Delsarte–Yudin bounds for 21 particles on the sphere S⁶ with the attractive–repulsive power law r⁴ − 8r

N = 21 classical particles lie on the unit sphere in ℝ⁷, and r is the chord between two. The energy E sums r⁴ − 8r over all 210 pairs, and E₀ is its minimum. Particles may coincide.

Bounds are rounded outwards (lower ones down, upper ones up). Gaps and the slack on the trial come from the printed bounds.

Write r⁴ − 8r as f(t), with t = x·y = 1 − r²/2. The zonal polynomials of S⁶ are P₁ = t, P₂ = (7t² − 1)/6, P₃ = (3t³ − t)/2, P₄ = (33t⁴ − 18t² + 1)/16, P₅ = (143t⁵ − 110t³ + 15t)/48, … By the addition theorem, each structure factor S_k = 1 + (2/21) Σ_pairs P_k(t) is a sum of squares. For h = Σ c_k P_k,
E = 220.5 c₀ − 10.5 h(1) + Σ_pairs (f − h) + 10.5 Σ_(k≥1) c_k S_k,
so E₀ ≥ 220.5 c₀ − 10.5 h(1) if h ≤ f and c₁, c₂, … ≥ 0. Numerically f = −6.51 − 2.03 P₁ + 4.96 P₂ + 0.772 P₃ + 0.480 P₄ + 0.333 P₅ + 0.246 P₆ + … The negative P₁ term rules out h = f.

Linear programs find h, and interval arithmetic proves h ≤ f. The dual optimum (uncertified) gives a particle w partners at each contact point t, and its first negative S_k shows the least degree worth trying next.
degree | t (w) with w ≥ 0.01 | f(t) | lower bound | next S_k ≤ −0.002 (k ≤ 14) | seconds
1 | 0.206 (20) | −7.56 | −1587.6 | S₂ = −1.3 | 0.02
2 | 0.316 (20) | −7.485 | −1571.9 | S₃ = −1.2 | 0.05
3 | 0.2 (17.6), 0.737 (2.4) | −7.559, −5.525 | −1536.7 | – | 0.06

The best of 300 descents has, numerically, 14 kinds of site, with t from −0.199 to 0.502. Its S_k start 6.3, 0.72, 0.015, 0.36, 0.79, 1.3. Its verified energy gives −1536.7 ≤ E₀ ≤ −1506.4. Random positions average −1367.3, so the correlation energy (the amount that the upper bound saves) is 139.1. Relative to the correlation energy, the gap is 58% at degree 1, 47% at 2 and 22% at 3.

A short certificate is exactly
h = −7.079 + 1.86 P₂ + 2.95 P₃,
with h ≤ f proved on 15 subintervals. It has h(1) = −2.269 against f(1) = 0, so E₀ ≥ −1537.1. Its slack on the trial is 30.7. From unrounded values, the S_k supply 47.3% of that, including S₂ (45.8%). The table shares out the rest, assigning the trial's pairs to the nearest local minimum of f − h.
t | P₂, P₃ | f | h | pairs | share of slack
0.2 | −0.12, −0.088 | −7.559 | −7.562 | 155 | 47.2%
0.738 | 0.469, 0.234 | −5.516 | −5.517 | 55 | 5.5%

The same h gives E₀ ≥ −3.5395N² + 1.1345N for every N.
N | lower | upper
19 | −1256.3 | −1230.2
20 | −1393.2 | −1365.0
21 | −1537.1 | −1506.4
22 | −1688.2 | −1654.7
23 | −1846.4 | −1810.1